A biaxial molecular magnet of spin 5 in a tilted field: bounds from sums of squares

A giant spin has the anisotropy D S_z² + E′(S_x² − S_y²), with D = −1 and E′ = 0.1, so that z is its easy axis and x its hard one. The Zeeman field is (12, 0, 5). On the 11 states of S = 5, with [S_x, S_y] = iS_z,
H = 0.1 S_x² − 0.1 S_y² − S_z² − 12 S_x − 5 S_z.
Bound the lowest eigenvalue E.

Bounds are rounded outwards (lower ones down, upper ones up). Gaps and percentages come from the printed numbers, unless stated otherwise.

A coherent state along the unit vector n has ⟨S_x²⟩ = 22.5 n_x² + 2.5, so ⟨H⟩ = 2.25 n_x² − 2.25 n_y² − 22.5 n_z² − 60 n_x − 25 n_z − 2.5. At n = (0.707, 0, √0.500151), E ≤ −72.7290. At the unrounded minimum the curvatures of ⟨H⟩/S are 12.02 and 15.17, so harmonic fluctuations would lower its −72.72908 by (√15.17 − √12.02)²/4, to −72.77485 (uncertified). With m the projection on the unrounded best n, the states m = 4 and 3 lie 13.6 and 26.8 above m = 5, and |⟨5|H|3⟩| ≈ 1.17. Mixing m ≥ 3 gives E ≤ −72.78108, m ≥ 1 gives E ≤ −72.78326 and m ≥ −3 gives E ≤ −72.78332.

Berezin–Lieb. H is an integral over coherent-state projectors, which resolve the identity, of a function found by S_x → 6 n_x and S_x² → 6·6.5 n_x² − 3. So E is at least that function's minimum on the sphere. The function is 3.9 n_x² − 3.9 n_y² − 39 n_z² − 72 n_x − 30 n_z + 3. Adding 57.525 (n² − 1) and completing squares, E ≥ 3 − 57.525 − 36²/61.425 − 15²/18.525 ≥ −87.7697.

Real squares. Adding 1.6 times the Casimir S_x² + S_y² + S_z² = 30 gives H + 48 = 1.7 S_x² + 1.5 S_y² + 0.6 S_z² − 12 S_x − 5 S_z. Completing each square, E ≥ −48 − 6²/1.7 − 2.5²/0.6 ≥ −79.5932. Equality would need the sharp values S_x ≈ 3.53, S_y = 0 and S_z ≈ 4.17, against ΔS_x ΔS_y ≥ |⟨S_z⟩|/2 ≈ 2.085.

Complex squares are positive too, and bring in the commutators:
A = 1.6252 S_x + 1.318 iS_y − 5.7837, A†A = 2.64127504 S_x² + 1.737124 S_y² − 18.79933848 S_x − 2.1420136 S_z + 33.45118569,
B = 0.5252 S_z − 0.4326 iS_y − 1.841, B†B = 0.18714276 S_y² + 0.27583504 S_z² − 0.22720152 S_x − 1.9337864 S_z + 3.389281.
With 1.5252 times the Casimir,
H + 45.756 = 1.6252 S_x² + 1.4252 S_y² + 0.5252 S_z² − 12 S_x − 5 S_z = A†A/1.6252 + B†B/0.5252 + r S_y² − 5.7837²/1.6252 − 1.841²/0.5252,
where r = 1.4252 − 1.318²/1.6252 − 0.4326²/0.5252 ≈ 5.5×10⁻⁶ > 0. So E ≥ −45.756 − 5.7837²/1.6252 − 1.841²/0.5252 ≥ −72.7922.

Diagonalization gives E ≤ −72.783326, which is about 0.0542 below the best coherent state's −72.72908. Gaps are shares of that 0.0542. The ground state's unrounded moments give ⟨A†A/1.6252⟩ ≈ 0.0039, ⟨B†B/0.5252⟩ ≈ 0.0049 and ⟨r S_y²⟩ ≈ 1.2×10⁻⁵. The harmonic estimate is too high by 16%. The best sums of squares of polynomials of degree d in the spin give these bounds, beside the (uncertified) moments of their dual solutions. Each row has its own certificate, which isn't printed, so d = 1 can beat the rounded squares above.
d | operators | E ≥ | gap | ⟨S_x²⟩ | ⟨S_y²⟩ | ⟨S_z²⟩ | ⟨S_x⟩ | ⟨S_z⟩ | time
1 | 4 | −72.792115 | 16% | 14.09 | 2.16 | 13.75 | 3.56 | 3.51 | 20 ms
2 | 9 | −72.783327 | 0.0018% | 14.03 | 2.21 | 13.76 | 3.55 | 3.51 | 50 ms
exact | – | −72.783327 | – | 14.03 | 2.21 | 13.76 | 3.55 | 3.51 | –

For other spins, with the linear terms multiplied by S/5, the energy, that scale and each method's gap are below. The row S = 5 uses the figures above, and the others unrounded ones.
S | E ≤ | scale | Berezin–Lieb | real squares | d = 1 | d = 2
5/2 | −18.5763 | 0.0344 | 22983% | 9536% | 43% | ≤0.01%
5 | −72.7833 | 0.0542 | 27650% | 12564% | 16% | 0.0018%
10 | −288.3223 | 0.0936 | 31184% | 14841% | 7.3% | ≤0.01%
20 | −1147.8965 | 0.173 | 33317% | 16230% | 3.5% | ≤0.01%